Testing seven moments of two boson modes

The a are boson annihilation operators. Does any state have these means?
  (a) ⟨a₂⟩ = 0, ⟨a₁a₂⟩ = 0, ⟨a₁†a₁⟩ = 0.84, ⟨a₂†a₂⟩ = 0.36, ⟨a₂†a₂²⟩ = 0.16, ⟨a₂†a₁a₂⟩ = −0.08, ⟨a₂†²a₂²⟩ = 0.16
  (b) ⟨a₂⟩ = 0.3, ⟨a₁a₂⟩ = 0.12, ⟨a₁†a₁⟩ = 0.62, ⟨a₂†a₂⟩ = 0.3, ⟨a₂†a₂²⟩ = 0.5, ⟨a₂†a₁a₂⟩ = −0.28, ⟨a₂†²a₂²⟩ = 0.3
  (c) ⟨a₂⟩ = −0.9, ⟨a₁a₂⟩ = −0.4, ⟨a₁†a₁⟩ = 0.25, ⟨a₂†a₂⟩ = 1, ⟨a₂†a₂²⟩ = −0.4, ⟨a₂†a₁a₂⟩ = −0.3, ⟨a₂†²a₂²⟩ = 0.7
  (d) ⟨a₂⟩ = −0.4, ⟨a₁a₂⟩ = −0.34, ⟨a₁†a₁⟩ = 0.3, ⟨a₂†a₂⟩ = 0.28, ⟨a₂†a₂²⟩ = 0.16, ⟨a₂†a₁a₂⟩ = −0.34, ⟨a₂†²a₂²⟩ = 0.26

(a) For A = x₁·a₁ + x₂·a₂† + x₃·a₂†a₂ with real x, every state has ⟨A†A⟩ = xᵀMx ≥ 0. Here Mᵢⱼ is the real part of ⟨Oᵢ†Oⱼ⟩, for the operators O in A. The given means are real, so the adjoint of each operator has the same mean:
  M₁₁ = ⟨a₁†a₁⟩; M₁₂ = ⟨a₁a₂⟩; M₁₃ = ⟨a₂†a₁a₂⟩
  M₂₂ = 1 + ⟨a₂†a₂⟩; M₂₃ = ⟨a₂⟩ + ⟨a₂†a₂²⟩
  M₃₃ = ⟨a₂†a₂⟩ + ⟨a₂†²a₂²⟩
With the given numbers, M = [[0.84, 0, −0.08], [0, 1.36, 0.16], [−0.08, 0.16, 0.52]]. No principal 2 × 2 minor is negative. Completing squares,
  25xᵀMx = (2/17)(17x₂ + 2x₃)² + (1/21)(21x₁ − 2x₃)² + (4405/357)x₃².

No square has a negative coefficient, which proves nothing by itself. But the means are those of (4a₁† + 2a₂† − a₁†a₂† − a₁†² + a₂†²)|0⟩, of squared norm 25.

(b) With the given numbers, M = [[0.62, 0.12, −0.28], [0.12, 1.3, 0.8], [−0.28, 0.8, 0.6]]. Completing squares,
  50xᵀMx = (2/15)(−7x₁ + 20x₂ + 15x₃)² + (1/105)(74x₁ + 35x₂)² − (969/35)x₁².

The squared forms are independent, so a negative coefficient makes xᵀMx negative for some x, and no state has these means. For example, A = a₁ − a₂† + 2a₂†a₂ demands 1 − 4⟨a₂⟩ − 2⟨a₁a₂⟩ + ⟨a₁†a₁⟩ + 5⟨a₂†a₂⟩ + 4⟨a₂†a₁a₂⟩ − 4⟨a₂†a₂²⟩ + 4⟨a₂†²a₂²⟩ ≥ 0, but 1 − 4·0.3 − 2·0.12 + 0.62 + 5·0.3 + 4·(−0.28) − 4·0.5 + 4·0.3 = −0.24.

(c) With the given numbers, M = [[0.25, −0.4, −0.3], [−0.4, 2, −1.3], [−0.3, −1.3, 1.7]]. Completing squares,
  20xᵀMx = (1/5)(5x₁ − 8x₂ − 6x₃)² + (2/335)(−89x₂ + 67x₃)² − (1346/67)x₂².

No state has these means: A = a₁ + a₂† + a₂†a₂ demands 1 + 2⟨a₂⟩ + 2⟨a₁a₂⟩ + ⟨a₁†a₁⟩ + 2⟨a₂†a₂⟩ + 2⟨a₂†a₁a₂⟩ + 2⟨a₂†a₂²⟩ + ⟨a₂†²a₂²⟩ ≥ 0, but 1 + 2·(−0.9) + 2·(−0.4) + 0.25 + 2 + 2·(−0.3) + 2·(−0.4) + 0.7 = −0.05.

(d) With the given numbers, M = [[0.3, −0.34, −0.34], [−0.34, 1.28, −0.24], [−0.34, −0.24, 0.54]]. Completing squares,
  50xᵀMx = (1/15)(15x₁ − 17x₂ − 17x₃)² + (1/1740)(−469x₂ + 116x₃)² − (9475/116)x₂².

No state has these means: A = 2a₁ + a₂† + a₂†a₂ demands 1 + 2⟨a₂⟩ + 4⟨a₁a₂⟩ + 4⟨a₁†a₁⟩ + 2⟨a₂†a₂⟩ + 4⟨a₂†a₁a₂⟩ + 2⟨a₂†a₂²⟩ + ⟨a₂†²a₂²⟩ ≥ 0, but 1 + 2·(−0.4) + 4·(−0.34) + 4·0.3 + 2·0.28 + 4·(−0.34) + 2·0.16 + 0.26 = −0.18.